Particular solutions in a notched hexagon

The vertices are A(0, 0), B(3, 0), C(4, 1), D(3, 2), E(3, 3) and F(1, 3), anticlockwise. Enclose the lowest eigenvalues of the continuum −∇² with hard walls.

Bounds are rounded outwards (lower ones down, upper ones up), and the relative error ε is rounded up.

In polar coordinates about a corner, with θ = 0 on the next side and continuous across the polygon, write [ν] = J_ν(1.56r) sin νθ. If ν is a multiple of 180°/angle, this vanishes on both adjacent sides. The sum u of the terms below solves −∇²u = 1.56²u exactly, and is fitted to be small on the walls. Every fit starts from an accurate finite-element estimate of the level.

corner | angle | terms | r, θ at (1.8, 1.4) | value there
A | 71.57° | 3.54[2.515] | 2.280, 37.9° | 1.606
B | 135° | 1.2[4/3] − 2.1[8/3] − 0.74[4] | 1.844, 85.6° | 1.110
C | 90° | −4.17[2] − 1.97[4] | 2.236, 34.7° | −2.059
D | 225° | 1.42[4/5] − 0.36[8/5] − 0.51[12/5] − 1.41[16/5] − 3.45[4] + 3.51[24/5] | 1.342, 116.6° | 0.760
E | 90° | −3.38[2] − 0.06[4] | 2.000, 53.1° | −1.572
F | 108.43° | 2.04[1.660] + 1.44[3.320] | 1.789, 45.0° | 1.153

side | u at its midpoint, corner by corner | proved bound on its size along the side
AB | −0.3272 − 0.3780 + 0.1109 + 0.5790 = −0.0153 | 0.016
BC | 0.1059 + 0.1414 + 0.4688 − 0.7196 = −0.0035 | 0.0091
CD | −0.14812 − 0.23838 + 0.89080 − 0.50427 = 0.00003 | 0.0059
DE | −0.3283 − 0.6645 + 0.9187 + 0.0787 = 0.0046 | 0.0059
EF | 0.1108 − 0.1047 − 0.0086 = −0.0025 | 0.0087
FA | 0.5110 + 0.0684 + 0.0372 − 0.6199 = −0.0033 | 0.0041

On the disc of radius 1.25 about (1.8, 1.4), the angular mean of u is 0.998 J₀(1.56r), whose square integrates to 0.998²π×1.25²(J₀² + J₁²), with J₀ = 0.253 and J₁ = 0.579 at the rim. So ‖u‖ ≥ 1.39. Then ε = (wall maximum)√area/‖u‖ ≤ 0.016√8.5/1.39 ≤ 0.034, and Moler–Payne puts a level between 1.56²/(1 ± ε), in [2.35, 2.52]. It is λ₁, since finite elements prove λ₂ ≥ 5.71. Longer sums, with the wavenumber refitted, give:

terms | relative error ε | lower | upper | time
24 | 0.00082 | 2.4195 | 2.4236 | 0.2 s
32 | 4.6×10⁻⁵ | 2.42144 | 2.42167 | 0.2 s
40 | 8.2×10⁻⁶ | 2.421536 | 2.421576 | 0.2 s
48 | 5.7×10⁻⁷ | 2.4215547 | 2.4215576 | 0.4 s

With one corner left out and all 40 terms placed at the others, ε is 0.14 without D (ν = 4/5), 0.013 without B (ν = 4/3), 0.0038 without F (ν = 1.660), 0.00028 without A (ν = 2.515), 6.3×10⁻⁶ without C (ν = 2) and 5.9×10⁻⁶ without E (ν = 2).

Higher levels are enclosed in the same way, and numbered by finite-element bounds on their neighbours.

level | the one before ≤ | the next ≥ | ε, 48 terms | enclosure
2 | 2.43 | 5.89 | 2.6×10⁻⁶ | 5.765816 to 5.765847
3 | 5.77 | 10.1 | 4.9×10⁻⁶ | 5.945627 to 5.945686
4 | 5.95 | 10.6 | 3.3×10⁻⁶ | 10.315297 to 10.315366